Quantum free energy of two trapped particles with a quartic bond at T = 1/3

With ħ and Boltzmann's constant 1, H = (p_x² + p_y²)/2 + V on the whole plane, and V = (1/2)x² + y² + (1/4)(x − y)⁴. Bound F = −T ln Z, where Z = tr e^(−H/T).

Bounds are rounded outwards (lower ones down, upper ones up), and the gaps between them come from the printed numbers, unless stated otherwise.

Expanded, V = (1/4)x⁴ − x³y + (3/2)x²y² − xy³ + (1/4)y⁴ + (1/2)x² + y².

Take a Gaussian state centred at 0 with covariances [2/5, 1/10; 1/10, 3/10] in position and [11/15, −1/5; −1/5, 14/15] in momentum. By Wick, ⟨x⁴⟩ = 12/25, ⟨x³y⟩ = 3/25, ⟨x²y²⟩ = 7/50, ⟨xy³⟩ = 9/100, ⟨y⁴⟩ = 27/100, ⟨x²⟩ = 2/5 and ⟨y²⟩ = 3/10, so ⟨H⟩ = 5/6 + 3/25 − 3/25 + 21/100 − 9/100 + 27/400 + 1/5 + 3/10 = 73/48. The covariances' product has eigenvalues (n + ½)² = (40 − √5)/150, (40 + √5)/150, and those Bose occupations give the entropy S = Σ[(n + 1)ln(n + 1) − n ln n] ≈ 0.1508. Any state has ⟨H⟩ − TS ≥ F (Gibbs–Bogoliubov), so F ≤ 1.4706.

Oscillator states |n,m⟩ of frequencies 5/3 and 2 have ⟨H⟩ ≈ 0.13500n² + 0.45nm + 0.093750m² + 1.4933n + 1.8188m + 1.5435, whose lowest values are 1.544, 3.172, 3.456, 5.070, 5.534, 5.556. By Peierls's inequality their Boltzmann factors sum to at most Z, so all those with n, m ≤ 17 together give F ≤ 1.5400.

From below, V = (5/6)x² − (2/3)xy + (4/3)y² − 1/9 + P with P = (1/4)(x² − 2xy + y² − 2/3)² ≥ 0. Dropping P lowers every level, and leaves a harmonic well with floor −1/9, Hessian [5/3, −2/3; −2/3, 8/3] and ω² = 4/3, 3. The floor plus Σ T ln(2 sinh(ω/2T)), about −0.1111 + 0.5667 + 0.8642, gives F ≥ 1.3198.

Golden–Thompson, tr e^(A+B) ≤ tr e^A e^B, puts F above its classical value: Z ≤ (T/2π) ∫e^(−V/T). The first factor is 0.05305, and interval arithmetic puts the integral at most 1.1862, so F ≥ 0.9219.

Jensen's inequality for paths about their centroid (Feynman–Hibbs) smears V with variance 1/(12T) = 1/4 into (1/4)x⁴ − x³y + (3/2)x²y² − xy³ + (1/4)y⁴ + (5/4)x² − (3/2)xy + (7/4)y² + 9/16. The same formula then bounds Z from below, with an integral of at least 0.1455, so F ≤ 1.6214.

Another split, picked for its gap in a larger basis, is V = (7/4)x² − (5/2)xy + (9/4)y² − 25/16 + P with P = (1/4)(x² − 2xy + y² − 5/2)². Now keep P, and let Π project on the harmonic well's states of few quanta. The levels of ΠHΠ bound F from above. Replacing P by the smaller PΠ(ΠPΠ)⁻¹ΠP (Bazley–Fox) bounds it from below, and changes only finitely many harmonic levels, so the rest sum exactly. Gaps are relative to the estimated mean energy above V's minimum, Δ ≈ 1.51.
quanta | states | F ≥ | F ≤ | gap/Δ | time
1 | 3 | 1.449 | 1.496 | 3.1% | <0.01 s
2 | 6 | 1.4596 | 1.4657 | 0.40% | <0.01 s
4 | 15 | 1.46078 | 1.46107 | 0.019% | <0.01 s
6 | 28 | 1.460818 | 1.460876 | 0.0038% | 0.01 s
8 | 45 | 1.4608237 | 1.4608283 | 0.00030% | 0.02 s
12 | 91 | 1.4608245 | 1.4608247 | 1.3×10⁻⁵% | 0.04 s
With 15 states the first levels lie in [1.4711, 1.4712], [2.657, 2.664], [3.52, 3.55], [3.845, 3.853], [4.74, 4.77], [5.03, 5.08]. With the first split, 45 states would leave an unrounded gap of 0.0048% of Δ.

These are the bounds on F over a range of temperatures, with each simple method's parameters chosen anew.
T | harmonic: F ≥ | classical: F ≥ | 91 states | Gaussian: F ≤ | Peierls: F ≤ | Hibbs: F ≤
2/3 | 1.150 | 0.982 | [1.318, 1.319] | 1.333 | 1.448 | 1.349
1/3 | 1.319 | 0.921 | [1.460, 1.461] | 1.471 | 1.540 | 1.622
1/6 | 1.332 | 0.679 | [1.470, 1.471] | 1.481 | 1.544 | 2.299
1/12 | 1.332 | 0.450 | [1.471, 1.472] | 1.481 | 1.543 | 5.040